Intermediate Hamiltonians for a regularized Yukawa well in two dimensions

In the continuum in two dimensions, H = −∇² + V(r) (ħ = 1, mass ½), with V(r) = −20(e^(−r) − e^(−3r))/r. Bound the lowest level E with m = 0 and with |m| = 1, by splitting off a solvable Coulomb Hamiltonian H₀ and projecting the rest on N functions. Errors, in brackets, are relative to the binding energy.

Bounds are rounded outwards (lower ones down, upper ones up), and the Sturmians' κ and Z in the safe direction. Errors come from the printed numbers.

Write H = H₀ + W with W > 0. By Cauchy–Schwarz, W ≥ Σ|i⟩(B⁻¹)ᵢⱼ⟨j| for any N functions, where Bᵢⱼ = ⟨i|1/W|j⟩. Bazley takes H₀'s lowest eigenstates, so the levels are bounded below by those of an N×N matrix, but capped at the first level of H₀ that is left out. Ritz's upper bound uses ⟨i|W|j⟩ in place of B⁻¹. Integrals and eigenvalues are enclosed in interval arithmetic, and errors are measured from the middle of a validated node count's interval. The tables give that matrix's lowest eigenvalue, the cap, and the resulting bounds.

For m = 0, −15.3945853 < E < −15.3945852, and the next level is between −2.117 and −2.116. The base potential −8.1/r leaves W = (8.1 − 20e^(−r) + 20e^(−3r))/r. H₀'s levels begin −65.61, −7.29 and −2.6244, and its first two reduced radial functions are √r e^(−81r/10) and (1 − 27r/5)√r e^(−27r/10). In the first, ⟨1/W⟩ ≈ 0.0544101, whose inverse 18.3789 replaces ⟨W⟩ = 855117/8600 ≈ 99.4322. For N = 2, with normalized functions, B ≈ [[0.0544101, −0.0701392], [−0.0701392, 0.777715]] and B⁻¹ ≈ [[20.7967, 1.87558], [1.87558, 1.45497]].
N | matrix's lowest | cap | lower | Ritz | lower, next level
1 | −47.23 | −7.29 | −47.3 (207%) | 33.9 (320%) | −7.29 (244%)
2 | −44.903 | −2.6244 | −45.0 (192%) | −9.3 (40%) | −5.75 (172%)
3 | −44.57 | −6561/4900 | −44.6 (190%) | −9.6 (38%) | −5.73 (171%)
4 | −44.46 | −0.81 | −44.5 (189%) | −9.7 (37%) | −5.73 (171%)
6 | −44.39 | −0.388225 | −44.4 (188%) | −9.8 (36%) | −5.73 (171%)

Bound Coulomb states are not complete, but the Sturmians Sₙ, which are √r e^(−κr) times Laguerre polynomials orthonormal in the weight 1/r, are. With a base −Z/r, they make H₀ + κ² diagonal, with entries 2κ(n + 0.5) − Z for n = 0, 1, …. Projecting W on Sₙ/r then proves E ≥ −κ² if that diagonal plus B⁻¹ is positive, and no omitted entry is negative. Any Z ≥ 7.7 keeps W positive, and Z is taken about as large as the omitted entries allow. The Ritz column uses its own κ, at which −κ² is its result. For N = 1, κ = 3.939 and Z = 11.8 give the entries −7.861 and 0.017, and B⁻¹ ≈ 7.861038 lifts the first to 0.000038. For N = 2, κ = 3.9248 and Z = 19 give the entries −15.0752, −7.2256 and 0.624. Then B ≈ [[0.064939858, −0.0092649784], [−0.0092649784, 0.076820755]], and the sum [[0.593267, 1.88970], [1.88970, 6.01962]] has determinant 0.00028.
N | κ | Z | lower | Sturmian Ritz | time
1 | 3.939 | 11.8 | −15.52 (0.81%) | −12.1 (21%) | 40 ms
2 | 3.9248 | 19 | −15.4041 (0.062%) | −15.324 (0.46%) | 90 ms
3 | 3.92379 | 27 | −15.3962 (0.010%) | −15.3878 (0.044%) | 0.2 s
4 | 3.923618 | 35 | −15.39478 (0.0013%) | −15.3911 (0.023%) | 0.2 s
6 | 3.923595 | 51 | −15.394598 (0.000083%) | −15.394546 (0.00025%) | 0.4 s
From below, one Sturmian beats the best result with six bound states.

For |m| = 1, −5.0783485 < E < −5.0783484, and the next level is between −0.1181 and −0.1180. With the base −8.1/r, H₀'s levels begin −7.29, −2.6244 and −6561/4900, and its first two reduced radial functions are r^(3/2) e^(−27r/10) and (1 − 27r/25)r^(3/2) e^(−81r/50). In the first, ⟨1/W⟩ ≈ 0.763428, whose inverse 1.30988 replaces ⟨W⟩ = 177003387/70246400 ≈ 2.51975. For N = 2, with normalized functions, B ≈ [[0.763428, 0.0930414], [0.0930414, 0.429831]] and B⁻¹ ≈ [[1.34537, −0.291220], [−0.291220, 2.38953]].
N | matrix's lowest | cap | lower | Ritz | lower, next level
1 | −5.9801 | −2.6244 | −5.99 (18%) | −4.77 (6.1%) | −2.63 (2130%)
2 | −5.959 | −6561/4900 | −5.96 (17%) | −4.78 (5.9%) | −1.34 (1040%)
3 | −5.954 | −0.81 | −5.96 (17%) | −4.78 (5.9%) | −0.810 (586%)
4 | −5.953 | −0.542231 | −5.96 (17%) | −4.78 (5.9%) | −0.543 (360%)
6 | −5.951 | −0.2916 | −5.96 (17%) | −4.78 (5.9%) | −0.292 (147%)

The deeper base −33/r, tuned for N = 6, has the levels −121, −43.56 and −1089/49. In its lowest state, ⟨1/W⟩ ≈ 0.006617764, whose inverse 151.108 replaces ⟨W⟩ ≈ 213.593. For N = 2, with normalized functions, B ≈ [[0.006617764, −0.002725414], [−0.002725414, 0.02122274]] and B⁻¹ ≈ [[159.546, 20.4889], [20.4889, 49.7504]].
N | matrix's lowest | cap | lower | Ritz | lower, next level
1 | 30.11 | −43.56 | −43.6 (759%) | 92.6 (1920%) | −43.6 (36800%)
2 | −3.738 | −1089/49 | −22.3 (339%) | −2.51 (51%) | −22.3 (18800%)
3 | −5.1094 | −121/9 | −13.45 (165%) | −5.040 (0.76%) | −13.5 (11300%)
4 | −5.1126 | −9 | −9.00 (77%) | −5.045 (0.66%) | −9.00 (7520%)
6 | −5.1128 | −4.84 | −5.113 (0.68%) | −5.047 (0.62%) | −4.84 (4000%)
The cap sets the lower bound on E at N = 1, 2, 3 and 4.

With Sturmians, the entries are 2κ(n + 1.5) − Z. For N = 1, κ = 2.295 and Z = 11.4 give the entries −4.515 and 0.075, and B⁻¹ ≈ 4.51746 lifts the first to 0.0025. For N = 2, κ = 2.2628 and Z = 15.8 give the entries −9.0116, −4.486 and 0.0396. Then B ≈ [[0.11081155, 0.0044762789], [0.0044762789, 0.093100830]], and the sum [[0.030291, −0.43473], [−0.43473, 6.2759]] has determinant 0.0011.
N | κ | Z | lower | Sturmian Ritz | time
1 | 2.295 | 11.4 | −5.27 (3.8%) | −4.86 (4.3%) | 60 ms
2 | 2.2628 | 15.8 | −5.121 (0.84%) | −4.92 (3.1%) | 0.2 s
3 | 2.2554 | 20 | −5.0869 (0.17%) | −4.995 (1.6%) | 0.2 s
4 | 2.25388 | 24 | −5.0800 (0.033%) | −5.058 (0.40%) | 0.4 s
6 | 2.253534 | 33 | −5.078416 (0.0013%) | −5.07806 (0.0057%) | 0.6 s
From below, three Sturmians beat the best result with six bound states.